Foreseeing from small pieces where a 2-RDM bound needs help: one B–H σ bond and two B–N π bonds of iminoborane with its B–N bond stretched to 1.75 Å

Iminoborane (BH₂N, SMILES B=N), with its B–N bond stretched from 1.24 to 1.75 Å. It lies along z. Bond lengths in Å: B–H3 1.14. We keep 6 electrons in 6 localized RHF/6-31G* orbitals, and freeze the other 8. Filled in the mean field: 1 = σ(B–H3), 2 = πx(B–N), 3 = πy(B–N). Empty: 4 = πx*(B–N), 5 = πy*(B–N), 6 = σ*(B–H3).

H = Σ h_pq E_pq + ½ Σ (pq|rs)(E_pq E_rs − δ_qr E_ps), where E_pq = a_p†a_q + b_p†b_q, and a and b annihilate up and down electrons. Our bounds are for this finite model, defined by these rounded integrals, with h_pq = h_qp, (pq|rs) = (qp|rs) = (rs|pq) and all others zero. All energies are in millihartree.
h11 = −2299, h22 = −2199, h33 = −2199, h44 = −1948, h55 = −1948, h66 = −1420, h16 = −97, h24 = 148, h35 = 148
(11|11) = 645, (11|22) = 240, (11|33) = 240, (11|44) = 385, (11|55) = 385, (11|66) = 617, (22|22) = 502, (22|33) = 459, (22|44) = 375, (22|55) = 352, (22|66) = 244, (33|33) = 502, (33|44) = 352, (33|55) = 375, (33|66) = 244, (44|44) = 433, (44|55) = 395, (44|66) = 379, (55|55) = 433, (55|66) = 379, (66|66) = 643
(12|12) = 6, (13|13) = 6, (14|14) = 39, (15|15) = 39, (16|16) = 142, (23|23) = 22, (24|24) = 109, (25|25) = 10, (26|26) = 5, (34|34) = 10, (35|35) = 109, (36|36) = 5, (45|45) = 19, (46|46) = 28, (56|56) = 28
(11|16) = −36, (11|24) = 82, (11|35) = 82, (22|16) = 35, (22|24) = −112, (22|35) = −96, (33|16) = 35, (33|24) = −96, (33|35) = −112, (44|16) = 65, (44|24) = 20, (44|35) = 13, (55|16) = 65, (55|24) = 13, (55|35) = 20, (66|16) = −72, (66|24) = 77, (66|35) = 77
(12|14) = 16, (12|26) = 5, (12|46) = 12, (13|15) = 16, (13|36) = 5, (13|56) = 12, (14|26) = 11, (14|46) = 30, (15|36) = 11, (15|56) = 30, (16|24) = 17, (16|35) = 17, (23|25) = −8, (23|34) = −8, (23|45) = 12, (24|35) = 90, (25|34) = 10, (25|45) = 4, (26|46) = 11, (34|45) = 4, (36|56) = 11

We want to raise a lower bound on the energy E of the lowest singlet. In a large molecule, trying every condition would be too slow. Can small pieces of it, as in the method of increments, tell us which to add? The variational 2-RDM (two-electron reduced density matrix) lower bound, or bootstrap, is a semidefinite program. Its unknowns are the one- and two-body moments (expectation values), and it minimizes ⟨H⟩ under conditions that the true state meets. The moments that it finds, the minimizer, need not be those of any state. They can be taken real, and averaged over spin rotations and the changes of orbitals' signs that leave H unchanged. We start with the sum rules ⟨N⟩ = 6, ⟨E_pq N⟩ = 6⟨E_pq⟩ and ⟨S²⟩ = 0, and with ⟨O†O⟩ ≥ 0 for every O that removes two electrons (the P condition), adds two (Q) or moves one (G). At each step we try several further conditions, and keep the cheapest that gains at least half as much as the best.

For orbital 1, say, α1 = a1†a1, β1 = b1†b1, α1′ = 1 − α1, n1 = E11, m1 = 2 − n1, S1 is its spin, and z1, s1 and d1 project on zero, single and double occupation. A configuration lists the number of electrons in each orbital. The upper bound comes from a truncated configuration-interaction (CI) trial state, here CI with a fixed number of electrons in each group of orbitals (2 in {1,6}, 2 in {2,4}, 2 in {3,5}), at −8149.188. Its main configurations, with their weights rounded down, are 222000 86.4%, 211110 4.9%, 202200 2.7%, 220020 2.7%, 212100 0.69%, 221010 0.69%. We build several such states with the help of full CI, which is affordable here, and pick one with a small error. Full CI also guides the search, by showing how much is left to gain. Numbers are computed in floating point unless they are called proved. Proved bounds are rounded outwards. Unproved energies and gains can be off by 1 in their last digit, as we round them so that they add up. Working uses the printed numbers, an expectation value given without working uses the unrounded moments, and a 0 may be a small number rounded.

We group each empty orbital with the filled one with which it has the largest exchange integral (pq|pq), which gives {1,6}, {2,4} and {3,5}. A piece is a few of these groups, with the other orbitals frozen at their mean-field occupations. P, Q and G are exact for two electrons or two holes, so the error starts with pairs of groups. We compare them with the lowest singlet of each such piece that has two to four empty orbitals.
piece | filled orbitals | largest integral that excites both | gap
{1,2,4,6} | σ(B–H3) and πx(B–N) | (16|24) = 17 | 1.741
{1,3,5,6} | σ(B–H3) and πy(B–N) | (16|35) = 17 | 1.741
{2,3,4,5} | πx(B–N) and πy(B–N) | (24|35) = 90 | 3.582
If these errors simply added, the whole bound's would be 7.064.

Step 1. P, Q and G give −8158.811, which leaves a gap of 9.623. We show a few of the moments, rounded, in units of 10⁻⁵. We mostly pick ones that differ a lot from the trial state's, or that a test below depends on.
moment | meaning | trial state | minimizer
d6 | σ*(B–H3) doubly occupied | 630 | 800
z1 | σ(B–H3) empty | 630 | 1034
m1n6 | holes in σ(B–H3) times electrons in σ*(B–H3) | 2728 | 3788
S2·S3 | spin correlation of πx(B–N) and πy(B–N) | −1018 | −1858
S4·S5 | spin correlation of πx*(B–N) and πy*(B–N) | −1018 | −1878
E31E65 | electrons from σ(B–H3) to πy(B–N) and from πy*(B–N) to σ*(B–H3) | −1895 | −4125
E42E53 | electrons from πx(B–N) to πx*(B–N) and from πy(B–N) to πy*(B–N) | −38572 | −43148
Against the trial state, the minimizer changes the terms of H that move no electrons by +14.60. Among the others, it saves most on moving two electrons from πx(B–N) and πy(B–N) to πx*(B–N) and πy*(B–N) (−8.58), then a pair from πx(B–N) to πx*(B–N) (−3.74), then a pair from πy(B–N) to πy*(B–N) (−3.74).

To find the numbered tests, we scan thousands of simple inequalities at the minimizer, and pick a few that it breaks, favouring short ones with a large estimated gain.

(1) X = m1 − n6, or 2 less the electrons in σ(B–H3) and σ*(B–H3), takes integer values, so X² ≥ X.
⟨X⟩ = ⟨m1 − n6⟩ = 2074 − 1904 = 170
⟨X²⟩ = ⟨m1 + n6 + 2 z1 + 2 d6 − 2 m1n6⟩ = 2074 + 1904 + 2(1034) + 2(800) − 2(3788) = 70
⟨½X(X − 1)⟩ = ½(70) − ½(170) = −50, which is impossible. The trial state gives 0.

Erdahl's T2 condition is ⟨O†O + OO†⟩ ≥ 0 for any sum O of products of a creator followed by two annihilators. The three-body terms cancel.
(2) This tests the amplitude for moving two electrons from σ(B–H3) and πy*(B–N) to πy(B–N) and σ*(B–H3) with the T2 operators u = b1†a1a6, v = b1†a3a5 and w = b3†a1a5, writing (u,v) for ⟨u†v + vu†⟩.
(u,u) = ⟨α1β1′α6 + α1′β1α6′⟩ = ⟨α1′ − α1′β1′ − α1′α6 + β1′α6⟩ = 1037 − 1034 − 948 + 946 = 1
(v,v) = ⟨β1′α3α5 + β1α3′α5′⟩ = ⟨α3′ − β1′α3′ + β1′α5 − α3′α5⟩ = 7271 − 335 + 379 − 7059 = 256
(w,w) = ⟨α1β3′α5 + α1′β3α5′⟩ = ⟨α1′ − α1′β3′ − α1′α5 + β3′α5⟩ = 1037 − 335 − 349 + 4009 = 4362
(u,v) = ⟨a1†a6†a5a3⟩ = −10
(u,w) = ⟨−a6†b3†b1a5⟩ = 975
(v,w) = ⟨−a3†b3†b1a1⟩ = −477
For O = 6u − v − w, (O,O) = 36(1) + 256 + 4362 − 12(−10) − 12(975) + 2(−477) = −7880, which is impossible. The trial state gives 2576.

T1 is like T2, but for products of three annihilators. Braces limit O to some orbitals. Doublet or quartet limits O to that spin.
A condition's cost is its number of Lagrange multipliers: one for an equation or inequality, and r(r + 1)/2 for each spin block with r rows, which makes 2034 for P, Q and G. Its gain is the rise in the bound when we add it and solve again. Its gain in its piece is defined in the same way, for the piece made of its own orbitals, with the conditions kept so far that lie there.
condition | cost | gain in its piece | gain
T1 on {1,2,4,6} | 220 | 1.729 | 0.875
T1 on {1,3,5,6} | 220 | 1.729 | 0.875
T1 on {2,3,4,5} | 220 | 0.254 | 0.231
quartet T2 on {1,2,4,6} | 300 | 1.729 | 1.275
quartet T2 on {1,3,5,6} | 300 | 1.729 | 1.275
quartet T2 on {2,3,4,5} | 300 | 0.254 | 0.189
We keep T1 on {1,2,4,6}, and the gap falls to 8.748.

Step 2. The unit is now 10⁻⁴.
moment | meaning | trial state | minimizer
z1 | σ(B–H3) empty | 63 | 99
m1n5 | holes in σ(B–H3) times electrons in πy*(B–N) | 28 | 222
S1·S5 | spin correlation of σ(B–H3) and πy*(B–N) | −2 | 18
S2·S3 | spin correlation of πx(B–N) and πy(B–N) | −102 | −176
E42E53 | electrons from πx(B–N) to πx*(B–N) and from πy(B–N) to πy*(B–N) | −3857 | −4291

The negative eigenvalues of the whole T1 matrix, over spin orbitals, add up to −756 in those units, with most weight on products of the orbitals 156 (17%), 234 (8%), 135 (7%) and 145 (7%). Those of T2 add up to −4111, led by 5†35 (5%), 1†16 (3%), 3†35 (3%) and 1†15 (3%).

(3) W = S1·S2 − 2 S1·S5 vanishes unless σ(B–H3) has an unpaired electron. If only orbital 2 has one too, W ≥ −¾, and if only 5 has, W ≥ −½. If both have, W is −¼ in the quartet and ¼ ± ½√7 in the doublets. So, rounding down, W ≥ −(9/8) s1.
⟨(9/8) s1 + S1·S2 − 2 S1·S5⟩ = (9/8)(6) + (−15) − 2(18) ≈ −44, which is impossible. The trial state gives 19.6.

(4) The spin of πy*(B–N) can couple to σ(B–H3) only while that holds one electron, and S1·S5 is −¾ in a singlet and ¼ in a triplet. So S1·S5 ≤ ¼ s1.
⟨¼ s1 − S1·S5⟩ = ¼(6) − 18 = −16.5, which is impossible. The trial state gives 6.9.

T2′ extends T2 by letting each of its two squares add its own single annihilators, on any of the same orbitals, to O.
condition | cost | gain in its piece | gain
T1 on {1,3,5,6} | 220 | 1.729 | 1.132
quartet T2 on {1,2,4,6} | 300 | 0.000 | 0.614
quartet T2 on {1,3,5,6} | 300 | 1.729 | 1.042
quartet T2 on {2,3,4,5} | 300 | 0.254 | 0.362
T2′ on {1,2,4,6} | 2928 | 0.012 | 0.866
T2′ on {2,3,4,5} | 2928 | 2.833 | 2.634
The last addition has raised the gain of T1 on {1,3,5,6} from 0.875 to 1.132. We keep T2′ on {2,3,4,5}, and the gap falls to 6.114.

Step 3.
moment | meaning | trial state | minimizer
z1 | σ(B–H3) empty | 63 | 99
m1n5 | holes in σ(B–H3) times electrons in πy*(B–N) | 28 | 196
m3n6 | holes in πy(B–N) times electrons in σ*(B–H3) | 28 | 159
S1·S2 | spin correlation of σ(B–H3) and πx(B–N) | −7 | −17
E42E53 | electrons from πx(B–N) to πx*(B–N) and from πy(B–N) to πy*(B–N) | −3857 | −4054
With K = n4 + n5 + n6 electrons excited, ⟨K(K − 1)⟩/⟨K⟩ would be 1 for double excitations alone. It is 1.08 in the trial state and 1.26 in the minimizer, whose excitations come in larger bunches.

(5) The spin of σ(B–H3) can't pair fully with πx(B–N) and πy(B–N) at once. They have spin j ≤ 1, and its product with a spin ½ is at least −(j + 1)/2. So S1·(S2 + S3) ≥ −s1.
⟨s1 + S1·S2 + S1·S3⟩ = 6 + (−17) + (−8) = −19, which is impossible. The trial state gives 6.4.

We can ask that a few orbitals have a positive reduced density matrix, with only the electron numbers and spins that the other orbitals can complete. Its higher moments are new unknowns, shared with any other condition on those orbitals.
condition | cost | gain in its piece | gain
T1 on {1,3,5,6} | 220 | 1.729 | 1.096
T1 on {2,3,4,5} | 220 | 0.000 | 0.001
density matrix of {2,3,4,5} | 860 | 0.748 | 1.139
T2′ on {1,2,4,6} | 2928 | 0.012 | 0.888
T2′ on {1,3,5,6} | 2928 | 1.741 | 1.536
We keep T1 on {1,3,5,6}, and the gap falls to 5.018.

Step 4.
moment | meaning | trial state | minimizer
z1 | σ(B–H3) empty | 63 | 93
S1·S3 | spin correlation of σ(B–H3) and πy(B–N) | −7 | −15
S2·S5 | spin correlation of πx(B–N) and πy*(B–N) | 79 | 38
S3·S4 | spin correlation of πy(B–N) and πx*(B–N) | 79 | 38
E42E53 | electrons from πx(B–N) to πx*(B–N) and from πy(B–N) to πy*(B–N) | −3857 | −4065
Against the trial state, the minimizer changes the terms of H that move no electrons by +8.32. Among the others, it saves most on moving two electrons from πx(B–N) and πy(B–N) to πx*(B–N) and πy*(B–N) (−3.48), then a pair from σ(B–H3) to πx*(B–N) (−2.86), then a pair from σ(B–H3) to πy*(B–N) (−2.86).

The negative eigenvalues of T1 add up to −105, led by 116 (20%), 244 (11%), 355 (11%) and 166 (7%). Those of T2 add up to −612, led by 1†16 (10%), 6†16 (7%), 4†16 (6%) and 5†16 (6%).

(6) W = 3 S1·S3 + 2 S1·S2 vanishes unless σ(B–H3) has an unpaired electron. If only orbital 3 has one too, W ≥ −9/4, and if only 2 has, W ≥ −3/2. If both have, W is 5/4 in the quartet and −5/4 ± ½√7 in the doublets. So, rounding down, W ≥ −(21/8) s1.
⟨(21/8) s1 + 3 S1·S3 + 2 S1·S2⟩ = (21/8)(20) + 3(−15) + 2(−15) = −22.5, which is impossible. The trial state gives 18.6.

condition | cost | gain in its piece | gain
T1 on {2,3,4,5} | 220 | 0.000 | 0.000
density matrix of {1,3,5,6} | 860 | 0.012 | 0.794
density matrix of {2,3,4,5} | 860 | 0.748 | 1.086
T2′ on {1,2,4,6} | 2928 | 0.012 | 0.447
T2′ on {1,3,5,6} | 2928 | 0.012 | 0.447
We keep the density matrix of {2,3,4,5}, and the gap falls to 3.932.

Step 5. The unit is now 10⁻⁵.
moment | meaning | trial state | minimizer
m1 | holes in σ(B–H3) | 1467 | 1954
z1 | σ(B–H3) empty | 630 | 883
m1n4 | holes in σ(B–H3) times electrons in πx*(B–N) | 277 | 960
E41² | a pair from σ(B–H3) to πx*(B–N) | 0 | −6488
E21E64 | electrons from σ(B–H3) to πx(B–N) and from πx*(B–N) to σ*(B–H3) | −1895 | −2859

(7) This tests the amplitude for moving two electrons from σ(B–H3) and πx*(B–N) to πx(B–N) and σ*(B–H3) with the T2 operators u = b1†a1a6, v = b2†a1a4 and w = b3†a1a5.
(u,u) = ⟨α1β1′α6 + α1′β1α6′⟩ = ⟨α1′ − α1′β1′ − α1′α6 + β1′α6⟩ = 977 − 883 − 752 + 759 = 101
(v,v) = ⟨α1β2′α4 + α1′β2α4′⟩ = ⟨α1′ − α1′β2′ − α1′α4 + β2′α4⟩ = 977 − 196 − 221 + 3296 = 3856
(w,w) = ⟨α1β3′α5 + α1′β3α5′⟩ = ⟨α1′ − α1′β3′ − α1′α5 + β3′α5⟩ = 977 − 196 − 221 + 3296 = 3856
(u,v) = ⟨−a6†b2†b1a4⟩ = 672
(u,w) = ⟨−a6†b3†b1a5⟩ = 672
(v,w) = ⟨−a5†b2†b3a4⟩ = 1060
For O = 8u − v − w, (O,O) = 64(101) + 3856 + 3856 − 16(672) − 16(672) + 2(1060) = −5208, which is impossible. The trial state gives 2157.

condition | cost | gain in its piece | gain
T1 on {2,3,4,5} | 220 | 0.000 | 0.000
quartet T2 on {1,2,4,6} | 300 | 0.000 | 0.121
quartet T2 on {1,3,5,6} | 300 | 0.000 | 0.121
density matrix of {1,2,4,6} | 860 | 0.012 | 0.902
density matrix of {1,3,5,6} | 860 | 0.012 | 0.902
We keep the density matrix of {1,2,4,6}, and the gap falls to 3.030.

At five of the five steps, a condition with the largest gain in its piece also gained most in the whole. But at one of those steps it shared that largest gain with one that did worse in the whole. These five additions cost 5088. Leaving out each addition in turn would lose 0.000, 0.000, 0.719, 1.194 and 0.902. So T2′ on {2,3,4,5}, for one, could now be dropped. For comparison, P, Q and G would leave 6.419 with all of T1 at a cost of 2695, or 2.867 with all of T2′ at a cost of 30201.

For the conditions that we kept, the Lagrange multipliers write H as a constant plus terms with nonnegative expectation values (a sum-of-squares certificate, too long to print). Rounding them and the trial state, checking in exact arithmetic and rounding the result outwards proves −8152.218 ≤ E ≤ −8149.187.
Evaluating the certificate in the trial state shows where the remaining gap is, rounded so as to add up: 0.319 in P, 1.629 in Q, 0.265 in G, 0.245 in T1 on {1,3,5,6}, 0.228 in the density matrix of {2,3,4,5} and 0.344 in the density matrix of {1,2,4,6}. The other conditions have under 0.001 each. Full CI gives −8151.214, so 2.026 of the gap is the trial state's own error.